Building a superpotential for a Cornell potential with a softened coupling for strangeonium, one function at a time

In the continuum in three dimensions, H = −2∇² + V(r), in GeV and GeV⁻¹, for two quarks of mass 0.5, with V(r) = −0.6(1 − e^(−r))/r + 0.16r. Bound the lowest level E with ℓ = 0 and with ℓ = 1 by factorizing H. Errors are relative to the kinetic energy.

Bounds are rounded outwards (lower ones down, upper ones up). Errors come from the printed numbers, unless stated otherwise.

For ℓ = 0 and any φ(r), let A = d/dr − 1/r + φ. On reduced radial functions H = 2A†A + L, where L = V + 2(φ′ + 2φ/r − φ²), so E ≥ inf L (Barta), as A†A ≥ 0. If the solution of Au = 0 has a finite norm and energy, it gives the upper bound ⟨L⟩. Maximizing inf L is a convex problem. Of 32 candidate terms, each step adds the one that does best and can be rounded and proved in interval arithmetic, with near ties going to the shorter formula. A few of the others, picked by rank, are compared with it, using unrounded and uncertified optima. The tables give each step's bounds, L at a few radii, and the time to round and prove the lower bound. Errors are measured from the middle of the node count's interval.

1. Alone, √r leaves an error of 12%. Using r e^(−0.2r) instead would make it 1.8 times as large, and using √(1 + r) instead would make it 1.8 times as large. With φ = 0.23√r, L = −0.6/r + 1.15/√r + 0.0542r + 0.6e^(−r)/r ≥ 0.636, tightest at r ≈ 3.1. Here u = r exp(−23r^(3/2)/150).
2. Adding r/(100 + r²) removes 81% of the error. That gain would be 97% as large with r/√(100 + r²), under 1% with a constant and under 1% with 1/r. With φ = 0.12√r + 6.31r/(100 + r²), L = −0.6/r + 0.6/√r + 0.1312r + 37.86/(100 + r²) − 3.0288r^(3/2)/(100 + r²) + 0.6e^(−r)/r − 104.8722r²/(100 + r²)² ≥ 0.6687, tightest at r ≈ 1.6 and 4.7. Here u = r (100 + r²)^(−3.155) exp(−0.08r^(3/2)).
3. Adding r e^(−r²) removes 32% of the error. That gain would be 71% as large with r/(1 + r²), under 1% with 1/(5 + r) and under 1% with 1/r. With φ = 0.12√r + 6.22r/(100 + r²) − 0.02r e^(−r²), L = −0.6/r + 0.6/√r + 0.1312r + 37.32/(100 + r²) − 2.9856r^(3/2)/(100 + r²) + 0.6e^(−r)/r − 102.2568r²/(100 + r²)² − 0.12e^(−r²) + 0.0096r^(3/2) e^(−r²) + 0.08r²e^(−r²) + 0.4976r²e^(−r²)/(100 + r²) − 0.0008r²e^(−2r²) ≥ 0.6712, tightest at r ≈ 2.2 and 4.4.
4. Adding r e^(−0.01r²) removes 52% of the error. That gain would be 47% as large with r/√(100 + r²). With φ = 0.12√r + 14r/(100 + r²) − 0.021r e^(−r²) − 0.0772r e^(−0.01r²), φ′ = 0.06/√r − 14(10 + r)(r − 10)/(100 + r²)² + 0.021(2r² − 1)e^(−r²) + 0.001544(r² − 50)e^(−0.01r²) and L ≥ 0.6739, tightest at r ≈ 2.2 and 5.0.
5. Adding r/(4 + r²) removes 39% of the error. That gain would be 57% as large with r/√(1 + r²). With φ = 0.04√r + 21.9r/(100 + r²) − 0.002r e^(−r²) − 0.1205r e^(−0.01r²) + 0.1667r/(4 + r²), φ′ = 0.02/√r − 21.9(10 + r)(r − 10)/(100 + r²)² + 0.002(2r² − 1)e^(−r²) + 0.00241(r² − 50)e^(−0.01r²) − 0.1667(2 + r)(r − 2)/(4 + r²)² and L ≥ 0.6749, tightest at r ≈ 0.72, 2.0 and 4.4.

A validated node count gives 0.67643195 < E < 0.67643196, with a kinetic energy near 0.341.
step | lower | error | upper | error | L(0.5) | L(1.8) | L(3.2) | L(4.9) | L(8) | time
1 | 0.636 | 12% | 0.6783 | 0.55% | 1.181 | 0.676 | 0.636 | 0.664 | 0.765 | 10 ms
2 | 0.6687 | 2.3% | 0.67670 | 0.079% | 0.8063 | 0.6691 | 0.6732 | 0.6690 | 0.7502 | 40 ms
3 | 0.6712 | 1.5% | 0.67675 | 0.093% | 0.7268 | 0.6727 | 0.6728 | 0.6726 | 0.7591 | 70 ms
4 | 0.6739 | 0.74% | 0.676444 | 0.0035% | 0.7265 | 0.6758 | 0.6759 | 0.6740 | 0.6853 | 0.1 s
5 | 0.6749 | 0.45% | 0.6764418 | 0.0029% | 0.6790 | 0.6752 | 0.6759 | 0.6754 | 0.6957 | 0.2 s

Refitting without one term multiplies the final unrounded error by 3.4 (√r), 3.5 (r/(100 + r²)), 1.0 (r e^(−r²)), 3.2 (r e^(−0.01r²)) and 1.6 (r/(4 + r²)). At step 3 the dual optimum (uncertified), the lowest-energy distribution that these terms can't rule out, puts probabilities 0.09, 0.35 and 0.56 at r ≈ 0.97, 2.1 and 4.5. Its ⟨r⟩ ≈ 3.34 and ⟨V⟩ ≈ 0.339 compare with the true 3.34 and 0.336.

For ℓ = 1, L = V + 2(φ′ + 4φ/r − φ²).

1. Alone, √r leaves an error of 7.7%. Using √(1 + r) instead would make it 1.5 times as large, and using r/√(4 + r²) instead would make it 3.0 times as large. With φ = 0.21√r, L = −0.6/r + 1.89/√r + 0.0718r + 0.6e^(−r)/r ≥ 1.082, tightest at r ≈ 4.5. Here u = r² exp(−0.14r^(3/2)).
2. Adding r/(400 + r²) removes 92% of the error. That gain would be 99% as large with r e^(−0.0025r²). With φ = 0.12√r + 17.73r/(400 + r²), L = −0.6/r + 1.08/√r + 0.1312r + 177.3/(400 + r²) − 8.5104r^(3/2)/(400 + r²) + 0.6e^(−r)/r − 699.6258r²/(400 + r²)² ≥ 1.1145, tightest at r ≈ 3.3 and 7.2. Here u = r² (400 + r²)^(−8.865) exp(−0.08r^(3/2)).
3. Adding r/√(1 + r²) removes 60% of the error. That gain would be 91% as large with r e^(−0.25r²). With φ = 0.28√r + 1.1r/(400 + r²) − 0.1657r/√(1 + r²), φ′ = 0.14/√r − 1.1(20 + r)(r − 20)/(400 + r²)² − 0.1657/(1 + r²)^(3/2) and L ≥ 1.1161, tightest at r ≈ 2.7 and 6.1.

A validated node count gives 1.1171881 < E < 1.1171882, with a kinetic energy near 0.457.
step | lower | error | upper | error | L(1) | L(3.2) | L(4.8) | L(6.8) | L(10) | time
1 | 1.082 | 7.7% | 1.1192 | 0.44% | 1.583 | 1.106 | 1.083 | 1.125 | 1.256 | 10 ms
2 | 1.1145 | 0.59% | 1.117218 | 0.0065% | 1.2485 | 1.1146 | 1.1162 | 1.1149 | 1.1300 | 30 ms
3 | 1.1161 | 0.24% | 1.117199 | 0.0024% | 1.2188 | 1.1164 | 1.1164 | 1.1163 | 1.1221 | 60 ms

At step 3 the dual optimum (uncertified), the lowest-energy distribution that these terms can't rule out, puts probabilities 0.325 and 0.675 at r ≈ 2.70 and 6.04. Its ⟨r⟩ ≈ 4.95 and ⟨V⟩ ≈ 0.658 compare with the true 4.96 and 0.660.

These factorizations alone put the excitation energy between 0.4396 and 0.4423.